Sharing out the kinetic energy in H₈⁷⁺ as a centred hexagonal pyramid

Nucleus 1 (charge 1) is at (0,0,0); nuclei 2–7 (charge 1) are at height z = 0, 2.5 from the z axis, at azimuths 0°, 60°, …, 300°; nucleus 8 (charge 1) is at (0,0,2.5). They are held fixed. An electron in ℝ³, at distances r₁, …, r₈ from them, has H = −½Δ − 1/r₁ − … − 1/r₈ in atomic units. How well do fragments of fewer than 8 nuclei bound its ground energy E from below?

Bounds are rounded outwards (lower ones down, upper ones up). Gaps, and the percentages of them closed, come from the printed bounds.

The point group C₆v makes the sites within {2–7} equivalent. The distances are
site | to 1 | to 2 | to 3 | to 4 | to 5 | to 6 | to 7 | to 8
1 | 0 | 2.5 | 2.5 | 2.5 | 2.5 | 2.5 | 2.5 | 2.5
2 | 2.5 | 0 | 2.5 | 4.33 | 5 | 4.33 | 2.5 | 3.54
8 | 2.5 | 3.54 | 3.54 | 3.54 | 3.54 | 3.54 | 3.54 | 0

If H is an average of Hamiltonians with charges on fewer sites, E is at least the average of their ground energies, since H's ground state is a trial state for each of these fragments. If each fragment's weight is shared among its images under C₆v, it's enough to match the total charges 1 on {1}, 6 on {2–7} and 1 on {8}. Single atoms do best with charge 8 each and the weights 1/8, 3/4 and 1/8, which gives E ≥ −32. For more sites, a search with linear programs picks weights, and charges in steps of 0.5. Beyond pairs it skips some sets of sites, favouring the most spread out. Pairs are certified in spheroidal coordinates, larger fragments by Birman–Schwinger.

With nearest-neighbour pairs:
−½Δ − 4/r₁ − 4/r₈ (sites 2.5 apart) ≥ −9.61, weight 1/4
−½Δ − 4/r₂ − 4/r₃ (sites 2.5 apart) ≥ −9.61, weight 3/4
The charges add up: (1/4)(4) = 1 on {1}; (3/4)(8) = 6 on {2–7}; (1/4)(4) = 1 on {8}. So E ≥ −(1/4)(9.61) − (3/4)(9.61) ≥ −9.61.

With all pairs:
−½Δ − 4/r₁ − 4/r₈ (sites 2.5 apart) ≥ −9.61, weight 1/4
−½Δ − 4/r₂ − 4/r₅ (sites 5 apart) ≥ −8.81, weight 3/4
The charges add up: (1/4)(4) = 1 on {1}; (3/4)(8) = 6 on {2–7}; (1/4)(4) = 1 on {8}. So E ≥ −(1/4)(9.61) − (3/4)(8.81) ≥ −9.01.

With triples:
−½Δ − 3/r₁ − 3/r₂ − 3/r₈ (sites 2.5, 2.5, 3.54 apart) ≥ −6.97, weight 1/3
−½Δ − 2.5/r₂ − 2.5/r₄ − 2.5/r₆ (sites 4.33, 4.33, 4.33 apart) ≥ −4.34, weight 2/3
The charges add up: (1/3)(3) = 1 on {1}; (1/3)(3) + (2/3)(7.5) = 6 on {2–7}; (1/3)(3) = 1 on {8}. So E ≥ −(1/3)(6.97) − (2/3)(4.34) ≥ −5.22.

With quadruples:
−½Δ − 2/r₁ − 2/r₂ − 2/r₄ − 2/r₆ (sites 2.5, 2.5, 2.5, 4.33, 4.33, 4.33 apart) ≥ −4.43, weight 1/2
−½Δ − 2/r₂ − 2/r₄ − 2/r₆ − 2/r₈ (sites 4.33, 4.33, 3.54, 4.33, 3.54, 3.54 apart) ≥ −3.74, weight 1/2
The charges add up: (1/2)(2) = 1 on {1}; (1/2)(6) + (1/2)(6) = 6 on {2–7}; (1/2)(2) = 1 on {8}. So E ≥ −(1/2)(4.43) − (1/2)(3.74) ≥ −4.09.

All 8 nuclei together, with 16 Sturmian shells each, give −3.3177 ≤ E ≤ −3.3148 in 3.4 s. Gaps are measured from −3.3148.
fragments | site sets tried | lower | gap/(−E) | previous gap closed | added time
atoms | 3 | −32 | 865% | – | –
nearest-neighbour pairs | 3 | −9.61 | 190% | 78% | 0.1 s
all pairs | 6 | −9.01 | 172% | 10% | 0.3 s
triples | 8 | −5.22 | 57% | 67% | 12 s
quadruples | 8 | −4.09 | 23% | 59% | 23 s

By weight, the chosen pairs are 4.38 apart, against 3.38 over all 28 pairs. Searching again without one pair and its equivalents takes −9.01 to −9.10 for {2,5} and −9.10 for {1,8}. The pair bound lets each fragment choose its own state, with these uncertified moments:
state | ⟨−½Δ⟩ | ⟨1/r⟩ at 1 | ⟨1/r⟩ at 2–7 | ⟨1/r⟩ at 8
{1,8}, charges 4, 4 | 7.94 | 2.19 | – | 2.19
{2,5}, charges 4, 4 | 8.00 | – | 2.10 | –
all 8 | 0.58 | 1.02 | 0.409 | 0.422
On average they pay 7.99 of kinetic energy for 17.0 of attraction, where the real state pays 0.58 for 3.9.

The nuclei repel by at least 8.882, so the −9.01 from all pairs, unlike the atoms' bound, puts this geometry above −0.5, the energy of hydrogen and 7 distant bare nuclei.